Lowest energy at 4 flux quanta per cell in a square lattice with plane group p4gm

A spinless charge in the infinite plane has H = (−i∇ − A)² + V, with

V = 0.6 C₁ − 0.6 C₂
C₁ = sin 2x sin y − sin x sin 2y
C₂ = cos 3x cos y + cos x cos 3y

Lengths are in units of a/2π and energies of (2πħ/a)²/2m, for a square of side a. Reciprocal vectors G = (h, j) have integer entries, and |G|² = h² + j². The field B = curl A is uniform, and B times the cell's area is 2π × 4. Bound the bottom E₀ of the spectrum.

Bounds are rounded outwards (lower ones down, upper ones up) unless marked ≈, and the factors exp(−X/2) and √(1 − exp(−X)) below are rounded up. Percentages come from the printed numbers.

The cell's area is 4π², so B ≈ 0.6366198, and without V the Landau levels are (2n + 1)B. Term by term V ≥ −(0.6×2 + 0.6×2) = −2.4, and subdividing the cell proves V ≥ v = −1.6. Hence E₀ ≥ B + v ≥ −0.964. By the diamagnetic inequality, E₀ is also at least its value with no field, which plane waves put above −0.059. To mix the two, let K = (−i∇ − A)² ≥ B and write H = 0.6K + (0.4K + V). The bracket is at least the bottom of −0.4∇² + V, which plane waves put above −0.164. So E₀ ≥ 0.6B − 0.164 ≥ 0.217, better than either.

Let P project on the lowest Landau level. It turns a wave exp(iG·r) into exp(−X/2) times a unitary, with X = |G|²/2B. These are the waves of V and V²:

wave | G² | sum of coefficients' sizes ≤ | X | exp(−X/2) ≤
C₁ | 5 | 2 | 3.93 | 0.141
C₂ | 10 | 2 | 7.85 | 0.020
C₃ = cos x cos y | 2 | 1 | 1.571 | 0.456
C₅ = cos 2x cos 2y | 8 | 1 | 6.28 | 0.044
C₆ = sin 3x sin 2y − sin 2x sin 3y | 13 | 2 | 10.2 | 0.007
C₇ = cos 4x + cos 4y | 16 | 2 | 12.6 | 0.002
C₈ = sin 4x sin y − sin x sin 4y | 17 | 2 | 13.4 | 0.002
C₉ = cos 3x cos 3y | 18 | 1 | 14.1 | 0.001
C₁₀ = cos 4x cos 2y + cos 2x cos 4y | 20 | 2 | 15.7 | 0.001
C₁₁ = sin 4x sin 3y − sin 3x sin 4y | 25 | 2 | 19.6 | 0.001
C₁₂ = sin 5x sin 2y − sin 2x sin 5y | 29 | 2 | 22.8 | 0.001
C₁₃ = cos 4x cos 4y | 32 | 1 | 25.1 | 0.001
C₁₄ = cos 6x + cos 6y | 36 | 2 | 28.3 | 0.001
C₁₅ = cos 6x cos 2y + cos 2x cos 6y | 40 | 2 | 31.4 | 0.001

So ‖PVP‖ ≤ 1.2×0.141 + 1.2×0.02 = 0.1932. Each wave leaks out of the level with amplitude √(1 − exp(−X)), so the squared coupling to higher levels is at most (1.2×0.991 + 1.2×1)² ≤ 5.709. It's also at most ‖PV²P‖, and
V² = 0.36 − 0.36 C₁ + 0.18 C₂ − 0.18 C₃ + 0.18 C₅ + 0.18 C₆ − 0.09 C₇ + 0.18 C₈ − 0.18 C₉ + 0.27 C₁₀ + 0.18 C₁₁ − 0.18 C₁₂ + 0.18 C₁₃ + 0.09 C₁₄ + 0.09 C₁₅
makes that at most 0.36 + 0.72×0.141 + 0.36×0.02 + 0.18×0.456 + 0.18×0.044 + 0.36×0.007 + 0.18×0.002 + 0.36×0.002 + 0.18×0.001 + 0.54×0.001 + 0.36×0.001 + 0.36×0.001 + 0.18×0.001 + 0.18×0.001 + 0.18×0.001 ≤ 0.565. The two blocks of H are at least B − 0.1932 ≥ 0.4434 and 3B + v ≥ 0.3098. The 2×2 matrix with that diagonal and squared coupling 0.565 gives E₀ ≥ −0.379, which is no improvement. From above, the level's Gaussian state damps each wave by exp(−X). Centred at (1/3, 4/3)π, where C₁ ≈ −1.50 and C₂ ≈ 1.00, it gives E₀ ≤ 0.619.

The unitaries for (1, 0) and (0, 1) commute up to exp(±2πi × 1/4), so they reduce to 4×4 clock and shift matrices, times phases exp(iθ₁) and exp(iθ₂). Now let P keep N levels. At each θ, Ritz's method gives an upper bound. Any E < (2N + 1)B + v is a lower one if no eigenvalue falls below it on subtracting [PV²P − (PVP)²]/[(2N + 1)B + v − E] (Schur). The best state's energy is stationary in θ, so a grid of half-spacing δ misses it by at most ½Σ|V(G)|(|h| + |j|)²δ² ≈ 15.0δ², an allowance that the lower bounds include.

N | (2N + 1)B + v | E₀ ≥ | E₀ ≤ | width/(B − E₀) | allowance for θ | time
1 | 0.31 | −0.219 | 0.526 | 435% | 0.0032 | 1.2 s
2 | 1.58 | 0.225 | 0.524 | 174% | 0.0032 | 0.7 s
4 | 4.13 | 0.412 | 0.519 | 62% | 0.00035 | 1.4 s
8 | 9.22 | 0.462 | 0.473 | 6.4% | 3.9×10⁻⁵ | 3.1 s
20 | 24.50 | 0.465101 | 0.465190 | 0.052% | 3.9×10⁻⁵ | 16 s

So 0.465101 ≤ E₀ ≤ 0.465190, and the lattice lowers the energy by between 0.171429 and 0.171519. The table's percentages take B − E₀ as 0.171429. The lowest level's upper bound alone finds 65% of the proved 0.171429. At other fields:

flux quanta | B | E₀ | B − E₀
0 | 0 | [−0.059, −0.058] | [0.058, 0.059]
2 | 0.3183 | [0.224, 0.239] | [0.079, 0.095]
4 | 0.6366198 | [0.465101, 0.465190] | [0.171429, 0.171519]
8 | 1.2732 | [0.997, 0.999] | [0.274, 0.277]